Cutting a C₁₂H₁₂ hydrocarbon with one hexagon into fragments: lower bounds in the Hubbard model

The molecule is C₁₂H₁₂, with the SMILES C=CC=CC1=CC(=C)C(=C)C=C1. Its 12 carbons, numbered in that order, have one π orbital each, and the 12 bonds are 1–2–…–8, 9–10, 11–12, 5–12, 7–9 and 9–11. The Hamiltonian is H = −t Σ hᵢⱼ + U Σ nᵢ↑nᵢ↓, where hᵢⱼ = Σσ (c†ᵢσ cⱼσ + h.c.) hops along a bond. Here t = 1 and U = 3, so energies are in units of t.

We bound E₀, the lowest energy of this finite lattice model with 12 π electrons, using interacting pieces of at most six atoms.

Bounds are rounded outwards (lower ones down, upper ones up), unless marked “about”. Gaps and percentages come from the printed numbers.

From above, the best determinant found, which breaks spin symmetry with |n↑ − n↓| up to 0.81, gives −7.010 and a Lanczos vector of spin 0 over 853,776 determinants gives E₀ ≤ −8.188, with a hopping energy of −12.8. For a lower bound, put xᵢ = nᵢ − 1 and qᵢ = xᵢ²/2. Since Σxᵢ = 0, the on-site terms equal 3Σqᵢ. If H is cut into pieces, E₀ is at least the sum of their lowest eigenvalues, each taken over all electron numbers N and spins S (Anderson's bound).

Start with the hexagons with linking pieces. A linking piece is a bond that those rings miss, with its neighbours if that makes at most six. Each term is shared equally among those of the six pieces that contain it.

piece | how many | N, S | energy ≥
−h₁₂ − (1/2)h₂₃ − (1/3)h₃₄ + 3q₁ + (3/2)q₂ + q₃ + q₄ | 1 | 4, 0 | −1.65262
−(1/2)(h₂₃ + h₄₅) − (1/3)h₃₄ + (3/2)q₂ + q₃ + q₄ + q₅ | 1 | 4, 0 | −1.25919
−(1/3)h₃₄ − (1/2)(h₄₅ + h₅₆ + h₅,₁₂) + q₃ + q₄ + q₅ + q₆ + (3/2)q₁₂ | 1 | 5, 1/2 | −1.40245
−(1/2)(h₅₆ + h₅,₁₂ + h₆₇ + h₉,₁₁) − (1/3)h₇₉ − h₁₁,₁₂ + q₅ + q₆ + q₇ + q₉ + (3/2)(q₁₁ + q₁₂) | 1 | 6, 0 | −3.03001
−(1/2)h₆₇ − h₇₈ − (1/3)h₇₉ + q₆ + q₇ + q₉ + 3q₈ | 1 | 4, 1 | −1.49563
−(1/3)h₇₉ − h₉,₁₀ − (1/2)h₉,₁₁ + q₇ + q₉ + 3q₁₀ + (3/2)q₁₁ | 1 | 4, 1 | −1.47088

So E₀ ≥ −1.65262 − 1.25919 − 1.40245 − 3.03001 − 1.49563 − 1.47088 = −10.31078. The pieces' ground states disagree: ⟨h₂₃⟩ is 0.63 in {1, 2, 3, 4} but 1.64 in {2, 3, 4, 5} (the trial state has 0.81), and ⟨q₇⟩ is 0.025 in {7, 9, 10, 11} but 0.169 in {6, 7, 8, 9} (the trial state has 0.154). Moving a little of a term to the piece where it contributes the higher energy raises the sum.

The next table tunes the shares, then adds a free-electron piece that spans the whole graph (its minimum is −Σ|one-electron levels|), and then lets overlapping pieces trade terms Sᵢ·Sⱼ, xᵢxⱼ and longer hops that cancel in the sum. A piece that lies inside a larger one is dropped.

pieces | how many | atoms in each | equal | tuned | free piece | trades | gap/hopping energy | seconds
bonds | 12 | 2 | −16.714 | −16.633 | −12.465 | −12.465 | 33% | 3.1
stars (an atom and its neighbours) | 9 | 3–4 | −10.352 | −9.182 | −9.182 | −9.134 | 7.4% | 3.1
connected triples | 15 | 3 | −11.335 | −10.407 | −10.124 | −10.070 | 15% | 5.3
hexagons with linking pieces | 6 | 4–6 | −10.311 | −8.903 | −8.903 | −8.749 | 4.4% | 9.3
connected sets of four | 20 | 4 | −11.240 | −9.077 | −9.076 | −8.790 | 4.7% | 17
bonds with all their neighbours | 9 | 4–6 | −10.173 | −8.871 | −8.871 | −8.608 | 3.3% | 17

For the bonds with all their neighbours, the three steps remove 66%, 0% and 13% of the equal shares' gap. Without the free piece, the tuned bonds do worse than simply dropping U, which gives about −14.91.

Here is a whole certificate on the bonds with all their neighbours, with the shares from the column “tuned” rounded. Three pieces are left with no terms. A piece's slack is its mean in the trial state less its bound.

piece | copies | N, S | energy ≥ | slack
−h₁₂ − 0.9h₂₃ − 0.3h₃₄ + 3q₁ + 2.8q₂ + 2q₃ − 0.4q₄ | 1 | 4, 0 | −1.768 | 0.055
−0.1(h₂₃ + h₄₅) − 0.3h₃₄ + 0.2q₂ + 0.6q₃ + 0.8q₄ − 0.1q₅ | 1 | 3, 1/2 or 5, 1/2 | −0.440 | 0.067
−0.4(h₃₄ + h₅₆) − 0.6h₄₅ − 0.3h₅,₁₂ + 0.4(q₃ + q₆) + 2.7q₄ + 1.5q₅ − 0.1q₁₂ | 1 | 4, 0 or 6, 0 | −1.238 | 0.164
−0.3(h₄₅ + h₅₆) − 0.7h₅,₁₂ − 0.5h₁₁,₁₂ − 0.1q₄ + 1.6q₅ + 0.4q₆ + 0.5q₁₁ + 2.8q₁₂ | 1 | 5, 1/2 | −1.321 | 0.184
−0.3h₅₆ − (h₆₇ + h₇₈) − 0.5h₇₉ + 2.2q₆ + 3.1q₇ + 3q₈ | 1 | 5, 1/2 | −1.970 | 0.142
−0.5(h₇₉ + h₁₁,₁₂) − (h₉,₁₀ + h₉,₁₁) − 0.1q₇ + 3(q₉ + q₁₀) + 2.5q₁₁ + 0.3q₁₂ | 1 | 5, 1/2 | −2.183 | 0.120

So E₀ ≥ −1.768 − 0.440 − 1.238 − 1.321 − 1.970 − 2.183 = −8.920. The slacks add up to 0.732, which is this certificate's gap, and 25% of that lies in the piece on {4, 5, 6, 11, 12}. The best entry in the table of all the cuts gives −8.608 ≤ E₀ ≤ −8.188.